Two electrons in a quartic double well, in one dimension

Two electrons (ħ = m = 1) move in the continuum on the whole line, in the potential v(x) = 0.25x⁴ − 1.5x². They have the softened Coulomb repulsion w(r) = 0.5/√(r² + 0.0625). E is the lowest singlet, and E′ the lowest triplet.

Bounds, including those on orbital energies and Onsager's cost, are rounded outwards (lower ones down, upper ones up). Gaps come from the printed numbers.

Cutting the line at ±4 with Neumann conditions can only lower E, and v ≥ 40.000 outside. With one or two electrons out there, their repulsion dropped and the rest bounded as below, the energy is at least −1.170 + 40.000 = 38.830 or 2 × 40.000 = 80.000. So a lower bound for |x| < 4 holds on the whole line, up to 38.830.

Inside the cuts, orbitals 1 to 3 have energies of at least −1.170, −1.086, 0.374. Dropping w gives E ≥ −2 × 1.170 = −2.340.

Onsager: w is positive definite, so the two electrons with countercharges 0.6 and 0.6 at −1.5 and 1.5 have energy ≥ 0, self-terms included. In place of their repulsion, v gains 0.6w(|x + 1.5|) + 0.6w(|x − 1.5|), at a cost of ½(2 + 0.6² + 0.6²)w(0) + 0.36w(3) ≤ 2.780. The new levels inside the cuts give E ≥ −2 × 0.374 − 2.780 = −3.528, worse than dropping w.

A preliminary trial state gives E ≤ −2.08. Bazley's inequality w ≥ P[P(w + c)⁻¹P]⁻¹P − c holds for any projection P and shift c > 0. If P keeps the orbital products with energy under the cutoff −2.08 + c, all others stay at or above −2.08, and a finite matrix gives the bound. For the orbitals (1,1) alone, ⟨w⟩ ≈ 0.595 would become 1/0.6891 − 1 ≈ 0.451 at c = 1. The cutoff −1.08 keeps (1,1), (1,2) and (2,2), where 1/(w + 1) ≈ [[0.689, 0, −0.161], [0, 0.527, 0], [−0.161, 0, 0.685]]. From unrounded entries and orbital energies, H becomes [[−1.804, 0, 0.361], [0, −1.359, 0], [0.361, 0, −1.626]], which gives −2.087. The final trial state's main configurations in the first eight orbitals have these uncertified weights.
orbitals | energy | in that matrix's lowest state | in the final trial state
(1,1) | −2 × 1.170 = −2.340 | 0.6194 | 0.6099
(2,2) | −2 × 1.086 = −2.172 | 0.3806 | 0.3884
(1,3) | −1.170 + 0.374 = −0.796 | left out | 0.0015
all others | – | under 0.0005 | 0.0002

Rayleigh–Ritz with walls at ±4 gives upper bounds, and gaps are relative to w's effect, 0.255.
c | cutoff | Neumann states | lower | upper | gap | time
1 | −1.08 | 3 | −2.0867 | −2.0812 | 2.2% | 30 ms
3 | 0.92 | 8 | −2.08523 | −2.08485 | 0.15% | 30 ms
10 | 7.92 | 27 | −2.085060 | −2.085003 | 0.022% | 30 ms
30 | 27.92 | 107 | −2.0850415 | −2.0850363 | 0.0020% | 50 ms
At the fixed cutoff 7.92, c = 0.5 gives −2.085413, c = 5 gives −2.085105, c = 10 gives −2.085060 and c = 11 gives only the omitted states' 7.92 − 11 = −3.08. Altogether −2.0850415 ≤ E ≤ −2.0850363.

The same method encloses the other state.
state | bound without w (inside the cuts) | main orbitals and weight | lower | upper | minus E
lowest triplet | −2.256 | (1,2), over 99% | −2.076884 | −2.076864 | [0.0081523, 0.0081775]

Other repulsions give:
w | E | E′ − E
0.05/√(r² + 0.0625) | [−2.28973, −2.28972] | [0.05248, 0.05250]
0.125/√(r² + 0.0625) | [−2.24078, −2.24076] | [0.03049, 0.03052]
0.25/√(r² + 0.0625) | [−2.18247, −2.18245] | [0.01690, 0.01693]
0.75/√(r² + 0.0625) | [−1.99400, −1.99398] | [0.00484, 0.00487]